The π population of C3 in 3-aminothiophene from density matrices under an energy cap

3-Aminothiophene, C₄H₅NS, is the planar ring S–CH–C(NH₂)–CH–CH, numbered 1 to 5 in that order, with N6 on C3. The ring atoms lie on a circle in the yz plane, with z pointing from its centre to S1 and numbers increasing from +z towards +y, and outside bonds are radial (120° angles within substituents). It has S1–C2 = 1.73, C2–C3 = 1.40, C3–C4 = 1.43, C4–C5 = 1.38, C5–S1 = 1.71, C3–N6 = 1.38, C–H = 1.09 and N–H = 1.01 Å. Ĥ is the Coulomb Hamiltonian of 8 π electrons (44 more are frozen) in 6 orbitals: π₁² π₂² π₃² π₄² of Hartree–Fock (RHF) in cc-pVDZ, and the 2 virtual π combinations closest to the STO-3G space. Its rounded integrals define a finite-basis problem, not the continuum one. Energies are in mEh, with totals counted from E(RHF) = −606.337 Eh. The Fock levels are π₁ −537 (26% on C3), π₂ −448 (49% on N6), π₃ −327 (36% on C4), π₄ −277 (29% on C2), π₅ 228 (37% on C5) and π₆ 377 (43% on C3). Percentages are uncertified weights of orbitals on atoms and, below, of vectors in excitations i → a of the RHF determinant (only the largest are listed).

ψ is the lowest of 105 ¹A′ states (in Cs), and A is the π population of C3, the number of electrons in its atomic orbital. Operators are projected on these states. Atomic orbitals are the valence STO-3G functions, projected on the active orbitals and Löwdin-orthogonalized. Enclose ⟨A⟩ in ψ by semidefinite programs over the 372 elements of the one- and two-electron density matrices, given the electron number N, the spin S and an upper bound U on the energy. Bounds are rounded outwards. Widths are taken from the printed bounds; other table entries, intermediate steps and diagnostics use unrounded values.

The one-electron matrix of A has the rounded eigenvalues 0 (×5), 1. Filling the unrounded ones from either end with 4 pairs gives A₋ = 0 ≤ A ≤ A₊ = 2. Shell by shell, RHF gives 2×0.2619 (π₁) + 2×0.0413 (π₂) + 2×0.0005 (π₃) + 2×0.1686 (π₄) ≈ 0.94. Every state has ⟨O†O⟩ ≥ 0 for O ~ aa (D), a†a† (Q) and a†a (G), and ⟨O†O + OO†⟩ ≥ 0 for aaa (T1) and a†aa (T2). For O ~ a†a that keep its spin and spatial symmetry, the eigenstate ψ also obeys 15 Brillouin equations ⟨[Ĥ, O]⟩ = 0 (B) and, being the lowest, stability, ⟨[O†, [Ĥ, O]]⟩ ≥ 0 (St). So ⟨A⟩ lies between the extremes of A over all density matrices that pass these tests and have ⟨Ĥ⟩ ≤ U; no gap is needed. With U = −44.43, from full CI, verified dual solutions give these intervals, whose widths are in units of 0.0257, the distance from RHF's 0.9444 to the uncertified true 0.9701:
conditions | largest block | seconds | energy ≥ | ⟨A⟩ | width
D and occupations ≤ 2 | 21 | 0.11 | −2044 | [A₋, A₊] | 78
DQ | 21 | 0.20 | −83 | [0.68, 1.30] | 24
DQG | 36 | 0.36 | −47.0 | [0.88, 1.06] | 7.0
DQG + B | 36 | 0.36 | −47.0 | [0.956, 0.990] | 1.3
DQG + T1 + T2 | 216 | 6.1 | −44.450 | [0.962, 0.978] | 0.62
DQG + T1 + T2 + B | 216 | 6.0 | −44.450 | [0.9686, 0.9716] | 0.12

B removes 81% of the DQG width. It cannot raise the energy bound, since the relaxed set is closed under orbital rotations. T1 and T2 take the distance from that bound to U from 2.57 to 0.02, for which a square-root law predicts a width of 0.18×√(0.02/2.57) ≈ 0.016; it is 0.016. Keeping occupations between 0 and 2, DQG + B gives [0.951, 0.994] without D, [0.93, 1.06] without Q and [0.92, 1.09] without G.

On states of this N and S, with the squares O†O sorted by O's spin, the DQG certificates read, with rounded multipliers, A − 0.88 ⪰ 0.0168(U − Ĥ) + squares, whose mean in ψ includes 47% from singlet G, 17% from singlet Q and 15% from triplet G; and 1.06 − A ⪰ 0.0167(U − Ĥ) + squares, whose mean in ψ includes 43% from singlet G, 25% from singlet Q and 16% from triplet G. DQG's extreme one-electron density matrices (uncertified) differ most in:
element | of A | at the minimum | in ψ | at the maximum
π₄–π₆ | 0.27 | −0.034 | 0.018 | 0.067
π₁–π₆ | 0.336 | −0.038 | 0.009 | 0.057
π₁–π₅ | 0.159 | −0.020 | 0.005 | 0.031
π₂–π₆ | 0.133 | −0.020 | 0.003 | 0.028
The minimum has |⟨[Ĥ, O]⟩| = 77 for the rotation of π₁ into π₆, and a violated doublet T2 condition, led by a†(π₃) a(π₄) a(π₅). The maximum has |⟨[Ĥ, O]⟩| = 77 for the rotation of π₁ into π₆, and a violated doublet T2 condition, led by a†(π₃) a(π₄) a(π₅).

Looser caps give these intervals, beside the extremes over genuine states under the same cap:
cap U | all ¹A′ states (uncertified) | DQG | DQG + B | DQG + B + St
none | – | [A₋, A₊] | [0.21, A₊] | [0.62, 1.69]
0 (RHF) | [0.62, 1.32] | [0.60, 1.34] | [0.89, 1.08] | [0.89, 1.08]
−43.1 (CISD) | [0.91, 1.03] | [0.86, 1.08] | [0.952, 0.995] | [0.952, 0.995]
−44.43 (full CI) | [0.9654, 0.9747] | [0.88, 1.06] | [0.956, 0.990] | [0.956, 0.990]

Under the RHF and CISD caps, DQG + B gives a narrower interval than perfect knowledge of which density matrices belong to states would. With no cap, B and St leave 54% of DQG's interval, and B alone 90%. The RHF value, 0.94444, is first excluded by DQG + B, and DQG + T1 + T2 + B proves that correlation in this space raises ⟨A⟩ by 0.0241 to 0.0272.